Two-sided bounds on the ionization energies of trimethylborane

Trimethylborane, C₃H₉B, has the SMILES CB(C)C, whose order numbers its heavy atoms. The conformer taken has these (x, y, z) in Å and their images under x → −x: C1 (0, 0.95, 1.27), B2 (0, 0, 0), C3 (0, 0.62, −1.45), C4 (0, −1.57, 0.19), H on C1 (−0.87, 1.62, 1.23), H on C1 (0, 0.44, 2.24), H on C3 (0.87, 0.26, −2.02), H on C3 (0, 1.72, −1.49), H on C4 (0.87, −1.88, 0.78), H on C4 (0, −2.15, −0.74). Ĥ is the Coulomb Hamiltonian of 6 electrons (26 more are frozen) in 9 orbitals: 11a′² 12a′² 13a′² of Hartree–Fock (RHF) in cc-pVDZ, and the span of their 6 most occupied MP2 natural virtuals. Its rounded integrals define a finite-basis problem, not the continuum one. Energies are in eV, with totals counted from E(RHF) = −143.555 Eh. The Fock levels are 11a′ −13.84 (50% on H), 12a′ −11.87 (34% on C3), 13a′ −11.79 (31% on C1), 14a′ 16.26, 15a′ 16.52, 16a′ 18.76 (47% on H), 17a′ 20.37 (51% on B2), 18a′ 20.52 and 19a′ 20.58. Percentages are uncertified weights of orbitals on atoms (all H together) and, below, of vectors in excitations i → a of the RHF determinant (only the largest are listed).

ψ is the lowest of 2520 ¹A′ states (in Cs). Bound the vertical ionization energies I₁ ≤ I₂ ≤ …, counted within each symmetry, to ²A′ states of C₃H₉B⁺ in the same orbitals, with trial spaces of up to n + 1 holes and n particles (1h, 2h1p, …) and sharp floors under higher levels. Bounds are rounded outwards. Widths are taken from the printed bounds; other table entries, intermediate steps and diagnostics use unrounded values.

As exceptions, the intervals for I + ε and comparisons between bounds come from the printed numbers. In the tables, the Ritz value θ₁ is an upper bound, and so is rounded up.

A converged Temple bound fixes ψ's energy at −0.5884. Counted from there, Ritz values θ_j are upper bounds on I_j. Let W be the Gram matrix of their residuals, with W₁₁ = σ₁². Let β_m be level m + 1, rounded down after an untimed diagonalization and proved by a Cholesky factorization, so that I_(m+1) ≥ β_m. If θ_m < β_m, the eigenvalues of the m×m matrix θ_j δ_jk − W_jk/√((β_m − θ_j)(β_m − θ_k)) are lower bounds on I₁ to I_m (Lehmann; Temple for m = 1).

²A′ has 1890 states, beginning with 98% 13a′ hole, 98% 12a′ hole, 98% 11a′ hole and 20% 12a′ 13a′ → 14a′, and β₁ = 11.67, β₂ = 13.76 and β₃ = 30.48. The bare 13a′ hole has θ = 11.793 + 0.588, and 43% of its variance is from 2h1p terms; its largest part is 13% 12a′ 13a′ → 19a′. At 3h2p, θ₁ = 11.622, θ₂ = 11.683, W₁₁ = 0.4668, W₂₂ = 0.4849 and |W₁₂| = 0.0005245. Temple gives I₁ ≥ 11.622 − 0.4668/(11.67 − 11.622) ≈ 1.8. For m = 2 the diagonal is 11.622 − 0.4668/2.138 = 11.40 and 11.683 − 0.4849/2.077 = 11.45, and the coupling 0.0005245/√(2.138×2.077) = 0.000249, so I₁ ≥ 11.40 and I₂ ≥ 11.44.
space | size | ms | θ₁ | σ₁ | I₁ ≥ (m = 1) | I₁ ≥ (m = 2) | I₁ ≥ (m = 3) | I₂ without β₁ | I₃ without β₂
1h | 3 | 12 | 12.39 | 5.33 | – | −9.75 | 10.81 | [10.85, 12.46] | [12.64, 14.44]
2h1p | 57 | 11 | 11.92 | 3.77 | – | 4.11 | 11.14 | [11.21, 11.98] | [12.76, 14.28]
3h2p | 360 | 21 | 11.623 | 0.683 | 1.808 | 11.404 | 11.597 | [11.657, 11.684] | [13.741, 13.772]
4h3p | 1050 | 180 | 11.6167 | 0.210 | 10.7922 | 11.5961 | 11.6143 | [11.6750, 11.6774] | [13.755, 13.767]
5h4p | 1680 | 1000 | 11.6163 | 0.0231 | 11.6063 | 11.6159 | 11.6161 | [11.6769, 11.6770] | [13.7647, 13.7649]
At 3h2p, m = 3 is 380 times as tight as Temple.

The best bounds, including those from β, compare with Koopmans' theorem (ε is the Fock level, as rounded) as follows, for the distinct tabulated levels enclosed to within 2 eV:
state | largest part | I | width/I | Koopmans' −ε | I + ε
1 ²A′ | 98% 13a′ hole | [11.6161, 11.6163] | 0.0017% | 11.79 | [−0.1739, −0.1737]
2 ²A′ | 98% 12a′ hole | [11.6769, 11.6770] | 0.00086% | 11.87 | [−0.1931, −0.1930]
3 ²A′ | 98% 11a′ hole | [13.7647, 13.7649] | 0.0015% | 13.84 | [−0.0753, −0.0751]